Ground state of 20 particles with the Yukawa repulsion exp(−r)/r on a cone

20 identical classical particles lie on the cone z = 2ρ, ρ ≤ 1 (ρ is the distance from the z axis). Each of the 190 pairs adds v = exp(−r)/r, with r the straight-line distance. Enclose the lowest energy E₀ over all configurations.

Bounds, including the cost of any other n, are rounded outwards (lower ones down, upper ones up). Gaps come from the printed bounds, and shares of the gap are rounded so that they add up.

The tangent in r² at r = 1.81 gives v ≥ 0.21745 − 0.038777r² (rounded outwards). All points lie in a ball of squared radius 1.5625, so Σ_pairs r² ≤ 625, and E₀ ≥ 17.0. A regular 20-gon at ρ = 1 has the distances 0.313, 0.618, 0.908, 1.176, 1.414, 1.618, 1.782, 1.902, 1.975, 2. Unrounded, they give v = 2.338, 0.8721, 0.4442, 0.2625, 0.1719, 0.1225, 0.09444, 0.07847, 0.07022, 0.06767, so E₀ ≤ 89.8.

The best of 600 numerical descents (point group Cs), with its particles grouped by place on the meridian, and with distances and energies from the unrounded positions:
particles | ρ | z | azimuths φ (°) | nearest r | Σv within
1 | 0 | 0 | – | 0.572 | 0
2 | 0.26 to 0.27 | 0.51 to 0.54 | 75 255 | 0.528 | 1.1179
5 | 0.58 to 0.64 | 1.16 to 1.29 | 38 112 183 255 327 | 0.71 to 0.73 | 4.6589
12 | 1 | 2 | 0 30 60 90 121 151 180 210 240 271 300 330 | 0.51 to 0.52 | 22.8258
Pairs between rows add 1.8870 (1 with 2), 0.9369 (1 with 3), 0.5736 (1 with 4), 4.1719 (2 with 3), 2.2477 (2 with 4), 13.5868 (3 with 4). The total, verified and rounded up, gives E₀ ≤ 52.007.

Let K(x, x′) = Σ_m K_m(s, s′) cos m(φ − φ′), s being the place on the meridian. If each K_m is a positive semidefinite form in a few functions of s, then Σ_ij K, with i = j included, is a sum of squares. Subtracting it and sharing the one-body terms among the pairs gives E₀ ≥ 190 min [v − 2K(x, x′) + W(x) + W(x′)] with W = −K(x, x)/19. With functions adapted to the trial configuration above, a semidefinite program picks K at sampled positions, and the minimum is then bounded rigorously on small cells that cover all positions. Its dual, the relaxed optimum, is a pair distribution that no configuration need have. The table gives its (uncertified) particle count and mean z in zones cut midway between the rows above. Gaps are relative to 20a|v′(a)| = 34.9, with a = 0.518 the median nearest distance.
functions for m = 0, 1, … | relaxed optimum | lower bound | gap | seconds
4 2 1 1 | 3.43 at ≈0, 0.74 at 0.8, 3.01 at 1.16, 12.82 at 1.99 | 38.4 | 39% | 5.2
6 4 2 2 1 | 1.62 at ≈0, 1.96 at 0.73, 3.1 at 1.16, 13.32 at 2 | 46.72 | 15% | 6.8
8 6 4 3 3 2 1 1 | 1.23 at ≈0, 2.05 at 0.57, 4.68 at 1.23, 12.04 at 2 | 51.064 | 2.7% | 6.4
11 8 7 6 5 4 3 3 2 1 1 1 | 1 at ≈0, 2.4 at 0.57, 4.98 at 1.27, 11.62 at 2 | 51.894 | 0.32% | 14
13 12 11 10 8 7 6 6 5 4 3 2 2 1 1 1 | 1 at ≈0, 2.37 at 0.57, 5 at 1.27, 11.63 at 2 | 51.919 | 0.25% | 20

A harmonic costs nothing on a thin ring where its own sum vanishes. On the trial's largest row, the unrounded angles give Σ_ij cos m(φ − φ′) = 0.0001, 0.003, 0.001, 2×10⁻⁶, 0.0009, 1×10⁻⁸, 0.002, 2×10⁻⁶, 0.01, 0.07, 0.02, 143.72, 0.02, 0.13 for m = 1 to 14. Of the best kernel's gap of 0.088 (with shares from unrounded values), 48% is the trial's Σ_ij K, led by m = 0 (32%), m = 4 (7%) and m = 5 (5%). Passing from sampled positions to whole cells loses 39%, and the rest is pairs above the minimum.

The number n of particles with z < 1.625 is 8 in the trial and 8.37 in the best kernel's relaxed optimum. Once n is fixed, pairs with two, one or no particles there can have separate minima. For n = 8 a new kernel gives 28 × 0.241956 + 96 × 0.27861 + 66 × 0.279768 ≥ 51.986. One more kernel is made for n = 0 to 7 together and one for n = 9 to 20 together (69 s in all), and each n takes the best bound from any kernel, the earlier ones included:
n | E, at least
0 to 5 | 53.643
6 | 53.097
7 | 52.492
8 | 51.986
9 | 52.044
10 | 52.414
11 to 20 | 52.794
Every ground state thus has n = 8, and any other n costs at least 0.037 more. In all, 51.986 ≤ E₀ ≤ 52.007, a gap of 0.060% against the tangent's 100%.